³⁶Ar in the d5/2–s1/2–d3/2 shell model with a surface delta force, spin 6

³⁶Ar is modelled as ten protons and ten neutrons outside an inert ¹⁶O core, in the finite basis of the orbits 0d5/2, 1s1/2 and 0d3/2 at ε = 0, 0.9 and 5.1 MeV. They interact only through the surface delta force −4πA δ(Ω₁₂), with all radial integrals set to 1 and A = 0.7 MeV for pairs of isospin 0 and 1 MeV for isospin 1. Bound E, the lowest of the 36 levels with spin I = 6.

After allowing for any numerical error, bounds are rounded outwards (lower ones down, upper ones up). Gaps come from the printed numbers, and each set of other percentages is rounded to sum to 100%, counting any unlisted rest.

Diagonal elements of the interaction V, in MeV:
d5/2–d5/2, J = 0…5: −3.00, −1.14, −0.69, −0.64, −0.29, −1.00
d5/2–s1/2, J = 2, 3: −0.56, −1.40 (T = 0) and −1.20, 0 (T = 1)
d5/2–d3/2, J = 1…4: −2.52, −1.00, −0.52, −1.00 (T = 0) and 0, −0.34, 0, −1.14 (T = 1)
s1/2–s1/2, J = 0, 1: −1.00, −0.70
s1/2–d3/2, J = 1, 2: −1.40, −0.84 (T = 0) and 0, −0.80 (T = 1)
d3/2–d3/2, J = 0…3: −2.00, −0.84, −0.40, −0.84
Between J = 0 pairs in d5/2, s1/2, d3/2, V ≈ [−3.00, −1.73, −2.45; −1.73, −1.00, −1.41; −2.45, −1.41, −2.00].

Average over all determinants of protons (d5/2)⁶ (s1/2)² (d3/2)², neutrons (d5/2)⁶ (s1/2)² (d3/2)². Pair counts times means of the unrounded V, isospin 0 then 1, are 21·(−0.900) + 45·(−0.600) for d5/2–d5/2, 12·(−1.050) + 36·(−0.500) for d5/2–s1/2, 12·(−1.050) + 36·(−0.500) for d5/2–d3/2, 3·(−0.700) + 3·(−1.000) for s1/2–s1/2, 4·(−1.050) + 12·(−0.500) for s1/2–d3/2 and 2.5·(−0.840) + 3.5·(−0.667) for d3/2–d3/2. With Σε = 24, this centroid, taken without regard to spin, is −102.83.

H is the sum over 190 pairs of V + (ε₁ + ε₂)/19, whose lowest eigenvalues, with their (J, T), are at least −5.815 (0, 1), −4.011 (1, 0), −3.259 (2, 1), −2.332 (3, 0), −2.172 (2, 0), −2.067 (1, 0), −1.223 (4, 1), −1.001 (5, 0) and −0.732 (4, 0). So E ≥ 190·(−5.815) ≥ −1104.85. By Yang's bound one pair state holds at most 20·6/(2·24) = 5/2 pairs, so filling the multiplets gives E ≥ (15/2)·(−5.815) + (15/2)·(−4.011) + (75/2)·(−3.259) + (35/2)·(−2.332) + (25/2)·(−2.172) + (15/2)·(−2.067) + (135/2)·(−1.223) + (55/2)·(−1.001) + 5·(−0.732) ≥ −393.11.

Minimizing ⟨H⟩ over two-body density matrices that obey necessary conditions gives a lower bound. Coupled to good angular momentum, the matrix has 63 entries, with ⟨I²⟩ = 42 (which fixes the spin only on average). D, Q and G require ⟨O†O⟩ ≥ 0 for O = aa, a†a† and a†a, and T1 and T2 require ⟨O†O + OO†⟩ ≥ 0 for a†a†a† and a†a†a, in blocks labelled by the rank and isospin of O. Where a row's optimum clearly violates a block not yet imposed, one is named.
conditions | blocks, largest size | E ≥ | gap | violated eigenvalue | time
D | 10, 5 | −710.31 | 10173% | G(1, 0): −18 | 30 ms
DQ | 20, 5 | −103.68 | 63% | G(0, 1): −0.98 | 50 ms
DG | 22, 8 | −110.17 | 171% | Q(2, 0): −0.13 | 70 ms
DQG | 32, 8 | −102.39 | 41% | T2(1/2, 3/2): −0.14 | 70 ms
+T1 | 45, 22 | −102.39 | 41% | T2(1/2, 3/2): −0.14 | 0.1 s
+T2 | 60, 66 | −101.55 | 27% | – | 0.7 s
From above, diagonalization (52 states, 50 ms) gives −99.91. So −101.55 ≤ E ≤ −99.91 MeV, with the lower bound from the +T2 row, whose own certificate isn't printed. Gaps to that upper bound are shares of 6.00 MeV, the depth of V's lowest eigenvalue.

In the trial state, the DQG certificate's squares make up its gap of 2.48 MeV (G 60%, Q 40%). Of its 12 G blocks, these matter most. Listed, from unrounded values, are the lowest eigenvalue at the DQ optimum, the MeV lost if the block is dropped, its squares' value in the trial state, and the main transitions in its leading square.
block | eigenvalue | loss | value | transitions
(1, 0) | −0.01 | 0.40 | 0.52 | 48% s1/2→s1/2, 37% d3/2→d5/2, 6% d5/2→d3/2
(2, 0) | −0.001 | 0.086 | 0.83 | 89% d3/2→s1/2, 9% s1/2→d3/2
(1, 1) | −0.40 | 0.079 | 0.11 | 60% d3/2→d5/2, 22% d3/2→d3/2, 14% s1/2→s1/2
(0, 1) | −0.98 | 0.066 | 0.005 | 42% d5/2→d5/2, 40% d3/2→d3/2, 18% s1/2→s1/2

The orbits' occupations (uncertified), and the number of pairs in the fullest J = 0 isotriplet:
optimum | d5/2 | s1/2 | d3/2 | pairs
DQ | 11.96 | 4.00 | 4.04 | 2.99
DQG | 10.57 | 3.89 | 5.54 | 3.16
+T1 | 10.57 | 3.89 | 5.54 | 3.16
+T2 | 10.53 | 3.84 | 5.63 | 2.91
diagonalization | 10.75 | 3.69 | 5.56 | 2.54

With ⟨H⟩ ≤ −99.91 added, the last rung proves that the lowest state has, on average, 9.85 to 11.10 nucleons in d5/2, 3.28 to 4.00 in s1/2 and 4.95 to 6.37 in d3/2. So d5/2 holds at least 0.90 fewer than the 12 of simple filling.